Proving the ground-state spin of a tetrahedral d⁶ complex as the hopping varies

The cluster has eight orbitals and 12 electrons, with model parameters in eV:
- ion A: orbitals xz, yz, xy, z² and x²−y² at ε = −16.4, with xz, yz and xy raised by 2; U = 4, J = 0.6
- ligand L: orbitals xz, yz and xy at ε = 0; no interaction
Each atom has Σ εᵢnᵢ + U Σ nᵢ↑nᵢ↓, plus Kanamori's (U − 5J/2)nᵢnⱼ − 2J Sᵢ·Sⱼ + J(c†ᵢ↑c†ᵢ↓cⱼ↓cⱼ↑ + h.c.) for each pair of its orbitals. The hopping −t Σσ (c†ᵢσ cⱼσ + h.c.) has t = 1.2 for A(xz)–L(xz), A(yz)–L(yz) and A(xy)–L(xy). Ligand orbitals are named after the d orbitals whose symmetry they share.

Let H(λ) be this Hamiltonian with every hopping multiplied by λ. E(S) is the finite model's lowest energy with 12 electrons and total spin S. Which spin is lowest at each point of 0.4 ≤ λ ≤ 1?

Lower bounds are rounded down, intervals where the spin is proved are rounded inwards, and those that contain a crossing outwards. Percentages come from the printed intervals.

Values on a grid prove nothing in between, but each E is a minimum of functions linear in λ, and so is concave. It therefore lies above the chord through any two lower bounds, between their points, and below the straight line ⟨H(λ)⟩ of any one trial state, whose slope is that state's hopping energy per unit λ. The lower bounds below come from verified Cholesky factorizations (the numbers of multiplets are 378 for S = 1 and 70 for S = 2; 0.4 s in all), and the lines from the lowest state at each point, rounded upwards.

λ | E(1) ≥ | line above E(1) | E(2) ≥ | line above E(2) | other spins ≥
0.4 | −55.0320 | −54.1079 − 2.3099λ | −55.4222 | −54.9931 − 1.0724λ | −53.8354
0.7 | −55.8071 | −53.8267 − 2.8291λ | −55.8387 | −54.6685 − 1.6716λ | −54.7147
0.73 | −55.8927 | −53.7958 − 2.8723λ | −55.8896 | −54.6331 − 1.721λ | −54.8104
1 | −56.7153 | −53.5097 − 3.2055λ | −56.4075 | −54.3122 − 2.0951λ | −55.7174

The lines above E(2) from λ = 0.4 and 0.7 meet at λ ≈ 0.54172, at a height of −55.5740. The nearest rival chord, under E(1), is at −55.3982 there and clears both ends too, so S = 2 on that whole interval. Between λ = 0.7 and 0.73, the chord under E(1) minus the line −54.6685 − 1.6716λ above E(2) goes from 0.03152 to −0.003932, which gives S = 2 from 0.7 up to 0.726. The points were chosen one at a time, each near the middle of a long stretch that was still open. Using every interval's chords and the lines from its two ends, they decide this much:

point added | proved | share of the range left open
0.4 and 1 | S = 2 on (0.4, 0.625); S = 1 on (0.804, 1) | 30%
0.7 | S = 2 on (0.4, 0.723); S = 1 on (0.734, 1) | 1.8%
0.73 | S = 2 on (0.4, 0.7271); S = 1 on (0.7275, 1) | 0.067%

The quintet and the triplet cross somewhere in 0.7271 ≤ λ ≤ 0.7275. At λ = 0.73 their lines' slopes are −1.721 and −2.8723, so raising λ favours the triplet.